Quantum bond vibrations in an acyclic C₁₃H₁₅⁻ skeleton

In a Su–Schrieffer–Heeger model without Coulomb terms, 14 π electrons in all, each of spin ½, move on 13 carbon atoms, bonded along 1–2–3–4–5–6–7–8–9, 2–13, 5–12, 6–11, 7–10. The one-electron matrix h has −t on each of the 12 bonds, and each t is the coordinate of its own untruncated oscillator, with the potential (t − 1)²/κ and the quantum ω. In units of an unstrained bond's hopping, κ = 0.5 and ω = 0.1. Enclose the ground energy E, counted from the free oscillators' zero-point energy.

Bounds are rounded outwards (lower ones down, upper ones up), and both terms of a bond's energy are rounded so as to lower it. The tables' gaps come from the printed numbers.

At t = 1, det(x + h) = x(x¹² − 12x¹⁰ + 51x⁸ − 93x⁶ + 71x⁴ − 21x² + 2). The occupied Hückel levels are −2.209, −1.869, −1.506, −0.923, −0.566, −0.435, 0, which give −15.016. A Lewis structure that doubles 2–13, 3–4, 5–12, 6–11, 7–10, 8–9, at t = 1.5, gives E ≤ −6·2.5 = −15.

At any geometry the electrons' energy is at least −tr|X| + μ, with X = h − μ, and tr|X| ≤ tr(A + XA⁻¹X)/2 for every matrix A > 0. That is quadratic in the t's, so H lies above a set of softened harmonic oscillators. For μ = 0 and a diagonal A, each atom adds −A/2. A bond gains −ct², with c the mean of 1/A on its two atoms, and its ground energy is −c/(1 − κc) + (ω/2)(√(1 − κc) − 1).
A = 1.9, as in McClelland's bound, gives E ≥ −13·0.95 − 12(0.7143 + 0.0071) = −21.0068. Better, take A = 1.4 on the six atoms with one bond, 1.9 on the three atoms with two bonds and 2.3 on the four atoms with three bonds:
one bond of type 1–2: c = 165/266, 1 − κc = 367/532, energy −0.8992 − 0.0085
five bonds of type 1–3: c = 185/322, 1 − κc = 459/644, energy −0.8062 − 0.0078
one bond of type 2–2: c = 10/19, 1 − κc = 14/19, energy −0.7143 − 0.0071
three bonds of type 2–3: c = 210/437, 1 − κc = 332/437, energy −0.6326 − 0.0065
two bonds of type 3–3: c = 10/23, 1 − κc = 18/23, energy −0.5556 − 0.0058
So E ≥ −(6·1.4 + 3·1.9 + 4·2.3)/2 − 1·0.9077 − 5·0.814 − 1·0.7214 − 3·0.6391 − 2·0.5614 = −20.3892.

From above, relaxing the bonds to t = 1 + κp, with p the bond order, moves the levels to −2.80, −2.42, −1.99, −1.35, −0.90, −0.72, 0, at an elastic cost of 2.696. From the unrounded levels, that determinant gives E ≤ −17.664, and mixing in states with one phonon and one electron–hole pair gives E ≤ −17.690 (30 ms). The unrounded levels' HOMO–LUMO gap goes from 0.435 to 0.715. The tables give upper minus lower bound relative to the upper bound's gain over Hückel, here 2.674. The choice A = |X|, with μ at the Fermi level, makes the inequality exact at one geometry. At the relaxed one its diagonal is 1.06, 2.17, 1.66, 1.70, 2.07, 2.04, 2.06, 1.78, 1.37, 1.25, 1.27, 1.23, 1.06. The first two rows are worked above, and each later bound is a separate certificate with a full matrix A.
A | E ≥ | gap
a number | −21.0068 | 124%
by number of bonds | −20.3892 | 101%
|X| with every t ≈ 1.31 | no bound: the oscillators are unstable | undefined
|X| at the relaxed geometry | −17.822 | 4.9%
optimized (40 ms) | −17.817 | 4.7%

At the relaxed geometry the comparison potential touches the true one and is convex, so for classical nuclei that geometry is the global minimum (to 10⁻⁶ in energy). The optimized A leaves frequencies of 0.44, 0.66, 0.69, 0.71, 0.73, 0.76, 0.77, 0.82, 0.84, 0.86, 0.88, 0.88 times ω. Against the determinant it loses 0.153, 2.6% of that in the potential's minimum and 97.4% in zero-point energy, while the phonon admixture gains 0.026. Uncertified:
bonds | Hückel p | relaxed t | mean t in the lower bound
1–2, 2–13 | 0.64 | 1.33 | 1.33
2–3, 7–8 | 0.41 | 1.18 | 1.18
3–4 | 0.83 | 1.44 | 1.43
4–5 | 0.43 | 1.19 | 1.19
5–6 | 0.38 | 1.16 | 1.17
5–12 | 0.81 | 1.43 | 1.42
6–7 | 0.38 | 1.17 | 1.17
6–11 | 0.84 | 1.44 | 1.43
7–10 | 0.82 | 1.44 | 1.43
8–9 | 0.91 | 1.47 | 1.46

one change | range of relaxed t | E ≥, relaxed A | E ≥, optimized A | E ≤ | gap
ω = 0.03 | as above | −17.712 | −17.711 | −17.672 | 1.5%
ω = 0.3 | as above | −18.135 | −18.102 | −17.736 | 13%
ω = 0.5 | as above | −18.449 | −18.370 | −17.775 | 22%
ω = 1 | as above | −19.233 | −18.992 | −17.855 | 40%
κ = 0.1 | 1.04 to 1.09 | −15.575 | −15.574 | −15.543 | 5.9%
κ = 0.2 | 1.07 to 1.18 | −16.134 | −16.133 | −16.075 | 5.5%
κ = 0.3 | 1.10 to 1.28 | −16.695 | −16.692 | −16.610 | 5.1%
κ = 1.2 | 1.33 to 2.15 | unstable | −21.817 | −21.555 | 4.0%
κ = 1.5 | 1.39 to 2.44 | unstable | −23.565 | −23.244 | 3.9%